Delsarte–Yudin bounds for 13 particles on the sphere S⁶ with the soft-core repulsion 1/(1 + (r/1.2)³)

N = 13 classical particles lie on the unit sphere in ℝ⁷, and r is the chord between two. The energy E sums 1/(1 + (r/1.2)³) over all 78 pairs, and E₀ is its minimum. Particles may coincide.

Bounds, including those on the energy's second difference in N, are rounded outwards (lower ones down, upper ones up). Gaps and the slack on the trial come from the printed bounds.

Write 1/(1 + (r/1.2)³) as f(t), with t = x·y = 1 − r²/2. The zonal polynomials of S⁶ are P₁ = t, P₂ = (7t² − 1)/6, P₃ = (3t³ − t)/2, P₄ = (33t⁴ − 18t² + 1)/16, P₅ = (143t⁵ − 110t³ + 15t)/48, … By the addition theorem, each structure factor S_k = 1 + (2/13) Σ_pairs P_k(t) is a sum of squares. For h = Σ c_k P_k,
E = 84.5 c₀ − 6.5 h(1) + Σ_pairs (f − h) + 6.5 Σ_(k≥1) c_k S_k,
so E₀ ≥ 84.5 c₀ − 6.5 h(1) if h ≤ f and c₁, c₂, … ≥ 0. Numerically f = 0.415 + 0.391 P₁ + 0.212 P₂ + 0.0631 P₃ − 0.00878 P₄ − 0.0262 P₅ − 0.0210 P₆ + … The negative P₄ term rules out h = f.

Linear programs find h, and interval arithmetic proves h ≤ f. The dual optimum (uncertified) gives a particle w partners at each contact point t, and its first negative S_k shows the least degree worth trying next.
degree | t (w) with w ≥ 0.01 | f(t) | lower bound | next S_k ≤ −0.002 (k ≤ 14) | seconds
1 | −0.083 (12) | 0.352 | 27.410 | S₂ = −0.90 | 0.04
2 | −1 (0.86), −0.013 (11.1) | 0.178, 0.375 | 28.1309 | – | 0.06

The best of 300 descents has, numerically, 2 kinds of site (10 + 3). Its pairs lie at t = −1 (×5), −1/2 (×3), 0 (×70), where f = 0.1776, 0.2496, 0.3792. Its S_k start 0, 0.032, 0.26, 2.4, 0.25, 1.4. Its verified energy gives 28.1309 ≤ E₀ ≤ 28.1840. Random positions average 32.340, so the correlation energy (the amount that the upper bound saves) is 4.156. Relative to the correlation energy, the gap is 19% at degree 1 and 1.3% at 2.

A short certificate is exactly
h = 0.4005 + 0.351 P₁ + 0.128 P₂,
with h ≤ f proved on 10 subintervals. It has h(1) = 0.8795 against f(1) = 1, so E₀ ≥ 28.1255. Its slack on the trial is 0.0585. From unrounded values, S₂ supplies 45.6% of that. The table shares out the rest, assigning the trial's pairs to the nearest local minimum of f − h.
t | P₁, P₂ | f | h | pairs | share of slack
−1 | −1, 1 | 0.1776 | 0.1775 | 5 | 1.1%
−0.012 | −0.012, −0.166 | 0.3750 | 0.3750 | 73 | 53.3%
1 | 1, 1 | 1.0000 | 0.8795 | 0 | 0%

The same h gives E₀ ≥ 0.20025N² − 0.43975N for every N.
N | lower | upper
11 | 19.3930 | 19.4897
12 | 23.5590 | 23.6472
13 | 28.1255 | 28.1840
14 | 33.09250 | 33.09997
15 | 38.460 | 38.601
With the best bounds for 13, this puts E₀(14) − 2E₀(13) + E₀(12) between 0.28 and 0.49.